Casimir inequalities for the spin-(3/2, ½, ½) Heisenberg diamond chain

Each cell n ∈ ℤ has spins aₙ, bₙ and cₙ of lengths 3/2, ½ and ½ (ħ = 1), and

H = Σₙ [4 (aₙ·bₙ + aₙ·cₙ + bₙ·aₙ₊₁ + cₙ·aₙ₊₁) − 3 bₙ·cₙ].

Bound the ground-state energy per cell, e, in exact rationals by adding angular momenta.

Bounds and percentage ranges are rounded outwards (lower ends down, upper ends up), but a fraction's decimal after ≈ is rounded to the nearest. The gap and percentages come from the printed bounds.

Averaged over n, let x = ⟨aₙ·bₙ + aₙ·cₙ + bₙ·aₙ₊₁ + cₙ·aₙ₊₁⟩/4 and y = ⟨bₙ·cₙ⟩, so that e = 16x − 3y. A block here is two groups of spins, with one coupling inside each and one between them. The pairs in a group of total length A add up to [A(A + 1) − Σs(s + 1)]/2, and groups of lengths A ≥ B have a scalar product in [−B(A + 1), AB]. A block's lowest level, averaged over its images under the lattice's symmetries, is a linear inequality on the means, and a linear program combines these.

Single bonds give x ≥ −5/4 and y ≤ 1/4, so e ≥ −20 − 3/4 = −83/4 = −20.75.

Blocks of three spins:
- b₁·(a₁ + a₂) ≥ −½×(3 + 1), so x ≥ −1 (the last optimum had −5/4).
Then e = 16x − 3y ≥ −16 − 3/4 = −67/4 = −16.75. An optimal point is x = −1, y = 1/4. Such blocks of four, five or six gain nothing in x and y alone.

All two-group blocks of up to six among seven consecutive spins (ordered a₁, b₁, c₁, a₂, …), with 9 unknowns, stay at −67/4.

From above, take products of blocks in which two groups at full length are coupled to their least total spin. The projection theorem gives the moments, and a bond between blocks has their product. Periods of 1, 2 and 3 cells were searched.
- Single spins, repeated every cell: point a₁ up and b₁, c₁ down. Then x = −3/4 and y = 1/4, so e ≤ −51/4 = −12.75.
- Pairs: nothing lower was found.
- Up to five spins, repeated every two cells: couple a₂ + a₃ (spin 3) with b₂ + c₂ (spin 1) to total spin 2, pointing up, so that, for example, ⟨a₂·b₂⟩ = −1, ⟨aᶻ₂⟩ = 4/3 and ⟨bᶻ₂⟩ = −1/3; point b₁, c₁ down. Then x = (−4×2/3 − 4×1)/8 = −5/6 and y = 1/4, so e ≤ −169/12 ≈ −14.0833.

Numerically, locally translation-invariant density matrices on 9 spins certify e ≥ −16.345 (2 s for the best cluster tried), and a matrix-product state of bond dimension 32 certifies e ≤ −16.197 (0.9 s). The gap between the rational bounds −67/4 and −169/12 is 2.67, about 16% of |e| ≈ 16.197. By the numerical bounds, the rational lower bound's own error is 15 to 21% of that gap.

The matrix-product state has x = −0.9655 and y = 0.2500 (uncertified). Its excess over −67/4, which includes its own error, is the sum of each inequality's slack times its multiplier:

inequality | slack | multiplier | product
x ≥ −1 | 0.0345 | 16 | 0.5520
y ≤ 1/4 | 0.0000 | 3 | 0.0000

These products, from the rounded means, add up to 0.5520.